Bose–Hubbard model on the triangular lattice at fixed chemical potential: moment bootstrap

Each site of the infinite triangular lattice holds any number of bosons, n = b†b. A site has 6 neighbours.
H = −Σ_⟨ij⟩ (b_i†b_j + h.c.) + 10 Σ n_i(n_i − 1) − 9 Σ n_i.
Bound e, the lowest energy per site over all particle numbers.

Bounds and proved ranges are rounded outwards (lower ends down, upper ends up). Gaps come from the rounded bounds.

For a first lower bound, dropping (b_i − b_j)†(b_i − b_j) ≥ 0 from every bond leaves 10n(n − 1) − 15n on each site. For n = 0, 1, 2, … this convex function starts 0, −15, −10, 15, so e ≥ −15.

Trial states give the upper bounds −10.02 from a mean-field product with ⟨n⟩ = 1.09 and |⟨b⟩| = 0.81; −10.10 from a product of clusters of 4 sites.

The bootstrap works with the moments of a large periodic lattice's ground state, which stays a ground state when averaged over the space group, complex conjugation and the global phase. Let 1 be a neighbour of site 0, and average over the choices. Then
e = −9⟨n⟩ + 10⟨b†²b²⟩ − 6⟨b₀†b₁⟩.
Minimizing this under constraints that the ground state obeys gives a lower bound. For any operators O, the matrix ⟨O†O′⟩ is positive (positivity), and ⟨[H, O]⟩ = 0 (stationarity). As no O can lower the energy, the matrix G(O, O′) = ½⟨O†[H, O′] + O′†[H, O]⟩ is positive too (stability). For example,
G(b, b) = 9⟨n⟩ − 20⟨b†²b²⟩ + 6⟨b₀†b₁⟩
G(b†, b†) = −9 + 31⟨n⟩ + 20⟨b†²b²⟩ − 6⟨b₀†b₁⟩
G(n, n) = 6⟨b₀†b₁⟩
G(b², b²) = −2⟨b†²b²⟩ − 40⟨b†³b³⟩ + 12⟨b₀†²b₀b₁⟩
G(b†b², b†b²) = −11⟨b†²b²⟩ − 51⟨b†³b³⟩ − 20⟨b†⁴b⁴⟩ + 12⟨b₀†²b₀b₁⟩ + 6⟨b₀†³b₀²b₁⟩
G(b†², b†²) = 4 + 248⟨n⟩ + 242⟨b†²b²⟩ + 40⟨b†³b³⟩ − 24⟨b₀†b₁⟩ − 12⟨b₀†²b₀b₁⟩
G(b, b†b²) = −11⟨b†²b²⟩ − 20⟨b†³b³⟩ + 6⟨b₀†²b₀b₁⟩

The first rung is positivity for the operators 1, b₀², b₀³, and b, b† and n on site 0 and its 6 neighbours. Later rungs add stationarity and stability, which grow with the moments in use, and these groups of operators with their adjoints (not counting any that the first rung has):
hops (12 operators): b_i†b_j, n_j on bonds at site 0
far (24 operators): b within two steps
cubics (62 operators): b_i, n_i b_i, n_i b_j, b_i†b_j² on the hops' bonds
pairs (25 operators): b_i², b_i b_j there
quartics (37 operators): b_i†²b_i², b_i†²b_i b_j, n_i n_j there
integers: ⟨O†(n₀ − m)(n₀ − m − 1)O′⟩ is positive, for m = 0…3 and O of degree 2 or less
Each dual certificate is checked in interval arithmetic. Its residual is controlled by a priori bounds ⟨b†ᵏbᵏ⟩ ≤ 1.8, 1.4, 0.61, 0.42, … for k = 1, 2, …, which follow from G(bᵏ, bᵏ) ≥ 0.

Each row keeps the earlier constraints. Where there was a choice, the first column shows the gap that each candidate would leave, and the best was taken. Gaps to −10.10 are relative to the size of the best trial state's hopping energy, which is 3.91.
gap if added | added | moments | largest matrix | e ≥ | gap | seconds (other candidates excluded)
– | first rung | 9 | 8 | −15.63 | 141% | 0.02
– | stationarity and stability | 14 | 8 | −15.63 | 141% | 0.03
hops 28%, far 141%, cubics 32%, pairs 141%, quartics 93%, integers 125% | hops | 61 | 20 | −11.21 | 28% | 0.05
far 28%, cubics 21%, pairs 24%, quartics 16%, integers 28% | quartics | 168 | 57 | −10.72 | 16% | 0.2
far 16%, cubics 14%, pairs 16%, integers 15% | cubics | 406 | 57 | −10.64 | 14% | 0.9
far 12%, pairs 14%, integers 14% | far | 527 | 57 | −10.56 | 12% | 2
pairs 12%, integers 12% | integers | 527 | 57 | −10.55 | 12% | 2
– | pairs | 527 | 57 | −10.55 | 12% | 2
The last rung has 51 stationarity equations. Its gap is 25% without stability, 21%* without quartics, 17% without hops, 15% without cubics, 13% without far and still 12% without any one of integers, stationarity or pairs. An asterisk means that the solver stalled short of the optimum, and the entry is the best that was certified with those constraints or some of them.

Some optimal moments of the first and last rungs follow. They are uncertified, and quantities at an optimum use their unrounded values. Extremizing a moment on the last rung, with the energy held below the best trial state's, proves a range for it. A dash marks a first-rung moment that isn't in e.
moment | first rung | last rung | proved range
⟨n⟩ | 1.25 | 1.09 | 0.98 to 1.18
⟨b†²b²⟩ | 0.31 | 0.34 | 0.12 to 0.49
⟨b₀†b₁⟩ | 1.25 | 0.69 | 0.37 to 0.82
⟨n₀n₁⟩ | – | 1.16 | 0.93 to 1.35
⟨b†³b³⟩ | – | 0.025 | 0.002 to 0.046
At the last optimum, G(b, b†b²)² ≤ G(b, b) G(b†b², b†b²) reads 1.29² ≤ 7.13 × 1.30. The bounds leave open whether the density is exactly 1. In all, −10.55 ≤ e ≤ −10.10. Fitted to the last rung's moments, the operator A ≈ b₀ + 2.34n₀b₀ − 0.33 Σ_j b_j + 0.069n₀ Σ_j b_j − 0.24 Σ_j n_j b_j has ⟨A†A⟩ = 0.00011 before rounding, against 1.1 for its first term alone, so its square is a nearly tight constraint.

With stationarity, stability, hops, quartics and cubics added, at other chemical potentials:
coefficient of Σ n | e ≥ | trial state's e | ⟨n⟩
1 | −1.80 | −1.49 | 0.42 to 0.75
−4 | −5.73 | −5.16 | 0.73 to 1.04
−14 | −16.73 | −16.12 | 1.15 to 1.54
−19 | −24.29 | −23.49 | 1.41 to 1.81